The saturation field of the two-orbital Kanamori model on a two-dimensional net with triangles, four-rings and two sites per cell

Spin-½ electrons move on an infinite two-dimensional lattice with sites A and B in each cell. Each site i also has a second orbital, labelled i′. Each cell's bonds, with the far end's cell offset in brackets, are of three types:
  α: A–B, A–B(1,1)
  β: B–B(0,1)
  γ: B–B(1,1)
Coordination numbers are 2 for A, and 6 for B.

  H = Σ_bonds [−t T_ij − t′ T_i′j′] + Σ_sites [U d_i + U₂ d_i′ + ε′ n_i′ + U′ n_i n_i′ − J_H(2 S_i·S_i′ + (1/2) n_i n_i′ − P_ii′)],

with T_ij = Σ_σ (c†_iσ c_jσ + h.c.), n_i = n_i↑ + n_i↓, d_i = n_i↑ n_i↓, S_i the spin at i and P_ij = c†_i↑ c†_i↓ c_j↓ c_j↑ + h.c. Here t = 1, t′ = 0.5, U = 4, U₂ = 4, ε′ = 1, U′ = 2 and J_H = 1. There are n = 2 electrons per site, or 4 per cell. A field adds −ω times the total Sᶻ. What is the least ω = ω_c at which the state with all spins up is a ground state?

Bounds are rounded outwards (lower ones down, upper ones up), and Lanczos's values of Δ up. Percentages come from the printed bounds.

A lower bound on ω_c. The polarized state cannot hop, and is an eigenstate of H with energy 2 per site. If one flipped spin changes H by Δ, a dilute gas of them wins for ω < −Δ. Apply 3 S⁻_B + S⁻_B′, summed over the cells R with phase exp(ik·R) at k = (0, π). Lanczos's recursion from this state has the diagonal elements 0.4, 25181/4785, ≈4.9817, ≈4.7572, ≈5.1438 and squared couplings 19.14, ≈22.662, ≈21.005, ≈19.076. Numbers marked ≈ are rounded from exact fractions, which the later steps use. Two vectors give Δ ≤ −2.1738, and further ones −3.0693, −3.4876 and −3.6837.
A larger basis has every configuration, up to translation, that H reaches in a few steps from a flip within one site. With 128 of them, the lowest Δ is about −1.216 at k = (0, 0), −2.047 at (0, π/2), −3.200 at (0, π), −1.796 at (2π/3, −2π/3), −2.623 at (2π/3, 2π/3), −1.753 at (π, 0) and −2.015 at (π, π). At k = (0, π) the proved bounds are:
steps | configurations | ω_c is at least
1 | 40 | 2.2501
2 | 128 | 3.2004
3 | 288 | 3.5754
4 | 512 | 3.7411
5 | 800 | 3.8231
The flip can also fall apart. A hole at k = (0, π) changes H by at most −5.0000, and a distant down electron at k = (0, 0) by at most 1.1716, so ω_c ≥ 3.8284, which is better.

An upper bound. Spread the terms of one cell of H − ωSᶻ − μ Σ (n_i + n_i′) over equivalent places in a cluster operator h, or in several (I, II, …). The whole is then a positive sum of symmetric copies of these, so if all spins up is lowest in each, it is an exact ground state. The table has the least ω for which this was proved, with each type of term's total shared equally and with the shares optimized. In equal sharing, each of several clusters counts once for every symmetric copy that it has per cell. Sites are named by position, so B10 is site B of cell (1,0).
row | sites | bonds | equal weights | optimized | excess over 3.8284 | seconds
(a) | A00 B00; B00 B11; B00 B01 | 1α; 1γ; 1β | 9.242 | 6.769 | 77% | 0.4
(b) | A00 B00 B11; A00 B00 B01 | 2α 1γ; 1α 1β | 17.993 | 5.940 | 55% | 5

Row (b) is best, and equal weights reach only 9.242. Result: 3.8284 ≤ ω_c ≤ 5.94. So no larger complex can lie more than 2.1116 per flip below the best of the trial states. The upper bound comes from row (b), by a separate certificate that is not shown.